Consistent marginals for the spin-(½, 1) XXZ two-leg ladder with rhombic anisotropy and biquadratic exchange

Each cell n ∈ ℤ has spins aₙ and bₙ of lengths ½ and 1 (ħ = 1), and

H = Σₙ [aˣₙaˣₙ₊₁ + aʸₙaʸₙ₊₁ + bˣₙbˣₙ₊₁ + bʸₙbʸₙ₊₁ + 2 (aᶻₙaᶻₙ₊₁ + bᶻₙbᶻₙ₊₁ + aᶻₙbᶻₙ) + aˣₙbˣₙ + aʸₙbʸₙ − 0.1 [(bˣₙ)² − (bʸₙ)²] + 0.5 (bₙ·bₙ₊₁)²].

Bound the ground-state energy per cell, e, by requiring a cluster's density matrix to look translation invariant.

Gaps and percentages come from the printed, rounded numbers, unless stated otherwise.

On the consecutive sites b₁, a₂, b₂, a₃, b₃ (written b₁…b₃), sharing each term equally among its copies gives

K = aˣ₂aˣ₃ + aʸ₂aʸ₃ + (1/2) (bˣ₁bˣ₂ + bʸ₁bʸ₂ + bˣ₂bˣ₃ + bʸ₂bʸ₃ + aˣ₂bˣ₂ + aʸ₂bʸ₂ + aˣ₃bˣ₃ + aʸ₃bʸ₃) + 2 aᶻ₂aᶻ₃ + bᶻ₁bᶻ₂ + bᶻ₂bᶻ₃ + aᶻ₂bᶻ₂ + aᶻ₃bᶻ₃ − (1/30) [(bˣ₁)² − (bʸ₁)² + (bˣ₂)² − (bʸ₂)² + (bˣ₃)² − (bʸ₃)²] + (1/4) [(b₁·b₂)² + (b₂·b₃)²],

whose translates add up to H. The sectors of K begin at −2.305 for even parity of the number of steps down from all spins up and −2.80963 for odd. So e ≥ −2.8097 (bounds are verified and rounded outwards). Averaged over translations, the true state has the same reduced density matrix (marginal) on b₁a₂b₂ and b₂a₃b₃, and minimizing ⟨K⟩ under that condition raises the bound to −2.7482. To see what matters, each row below requires one more operator to have the same mean on all its copies in the cluster. Each was picked for its gain and simplicity, from up to 13 tried at that step.

operator | copies' means in the previous optimal density matrix | e ≥ | part of the full gain so far | lost if only this row is dropped (from unrounded values)
bᶻₙbᶻₙ₊₁ | −0.948, −0.920 | −2.8036 | 10% | 0.3%
(bᶻₙ)² | 0.985, 0.963, 0.970 | −2.7975 | 20% | 13%
aˣₙbˣₙ | −0.074, −0.103 | −2.7913 | 30% | 15%
aᶻₙbᶻₙ | −0.420, −0.426 | −2.7881 | 35% | 4%
(bˣₙ)² − (bʸₙ)² | 0.10, −0.0001, 0.09 | −2.7852 | 40% | 3%
bʸₙaʸₙ₊₁(bˣₙ₊₁)² | −0.006, 0.013 | −2.7832 | 43% | 12%
bˣₙaˣₙ₊₁ | 0.005, 0.039 | −2.7766 | 54% | 11%

The multipliers of these conditions add terms that cancel between translates. Rounded, they give the certificate

K′ = aˣ₂aˣ₃ + aʸ₂aʸ₃ + 0.5 (bˣ₁bˣ₂ + bʸ₁bʸ₂) + 0.5 (bˣ₂bˣ₃ + bʸ₂bʸ₃) + 2 aᶻ₂aᶻ₃ + 0.9 bᶻ₁bᶻ₂ + 1.1 bᶻ₂bᶻ₃ + 0.5 (aˣ₂bˣ₂ + aʸ₂bʸ₂) + 0.5 (aˣ₃bˣ₃ + aʸ₃bʸ₃) + 1.75 aᶻ₂bᶻ₂ + 0.25 aᶻ₃bᶻ₃ − 0.05 [(bˣ₂)² − (bʸ₂)²] − 0.05 [(bˣ₃)² − (bʸ₃)²] + 0.25 (b₁·b₂)² + 0.25 (b₂·b₃)² + 0.5 (bᶻ₁)² − 0.95 (bᶻ₂)² + 0.45 (bᶻ₃)² + 0.45 aˣ₂bˣ₂ − 0.45 aˣ₃bˣ₃ − 0.5 bʸ₁aʸ₂(bˣ₂)² + 0.5 bʸ₂aʸ₃(bˣ₃)² − 0.4 bˣ₁aˣ₂ + 0.4 bˣ₂aˣ₃.

The sectors of K′ begin at −2.753 for even parity and −2.7780 for odd. So e ≥ −2.7780. The last row's −2.7766 uses the multipliers before rounding, and the full −2.7482 uses all the conditions, in separate certificates.

Matrix-product states of bond dimension χ give e ≤ −2.623 (χ = 2), −2.6832 (χ = 4), −2.6863 (χ = 8) and −2.6864 (χ = 16 to 32). The best product state found has −2.5010, so the correlation energy is about 0.1854. The table's three lower bounds impose no condition, equal means for the terms of H, and equal marginals. The gap from the third to −2.6864 is given relative to the correlation energy.

best cluster tried of each length | states | no condition | terms of H | marginals | gap | time
a₁…b₂ | 36 | −2.976 | −2.976 | −2.976 | 156% | 0.2 s
b₁…b₃ | 108 | −2.8097 | −2.787 | −2.7482 | 33% | 0.05 s
b₁…a₄ | 216 | −2.760 | −2.735 | −2.6918 | 2.9% | 0.2 s
a₁…a₄ | 432 | −2.745 | −2.703 | −2.6892 | 1.5% | 2 s

Hence −2.6892 ≤ e ≤ −2.6864. The lower bound comes from the marginals on a₁…a₄, by a separate certificate that is not printed. On a₁…a₄, operators outside H close 83% of the gap left at −2.703.

uncertified mean (a selection) | optimum on 5 spins | on 7 | trial state
aˣₙaˣₙ₊₁ + aʸₙaʸₙ₊₁ | −0.226 | −0.086 | −0.081
bˣₙbˣₙ₊₁ + bʸₙbʸₙ₊₁ | −0.183 | −0.162 | −0.155
aᶻₙaᶻₙ₊₁ | −0.238 | −0.228 | −0.228
bᶻₙbᶻₙ₊₁ | −0.944 | −0.941 | −0.943
aˣₙbˣₙ + aʸₙbʸₙ | −0.124 | −0.177 | −0.174
aᶻₙbᶻₙ | −0.425 | −0.467 | −0.470
(bˣₙ)² − (bʸₙ)² | 0.022 | 0.019 | 0.019
(bₙ·bₙ₊₁)² | 2.004 | 2.017 | 2.016

The optimum has entropy 1.10 bits on b₁…b₃ but 1.55 on b₁a₂b₂, a drop that no translation-invariant state can have. On a₁…a₄ the drop is 0.17 bits.

With coefficient g on O = (bₙ·bₙ₊₁)², equal marginals within b₁…a₄ and freshly optimized trial states with χ ≤ 16 give:

g | e ≥ | e ≤ | product state | gap | ⟨O⟩ at the optimum | in the trial state
0.25 | −3.2134 | −3.2040 | −3.0010 | 4.6% | 2.147 | 2.122
0.5 | −2.6918 | −2.6864 | −2.5010 | 2.9% | 2.022 | 2.016
0.75 | −2.2041 | −2.1968 | −2.0010 | 3.7% | 1.879 | 1.898
1 | −1.753 | −1.738 | −1.501 | 6.3% | 1.734 | 1.771
1.5 | −0.956 | −0.916 | −0.501 | 9.6% | 1.462 | 1.522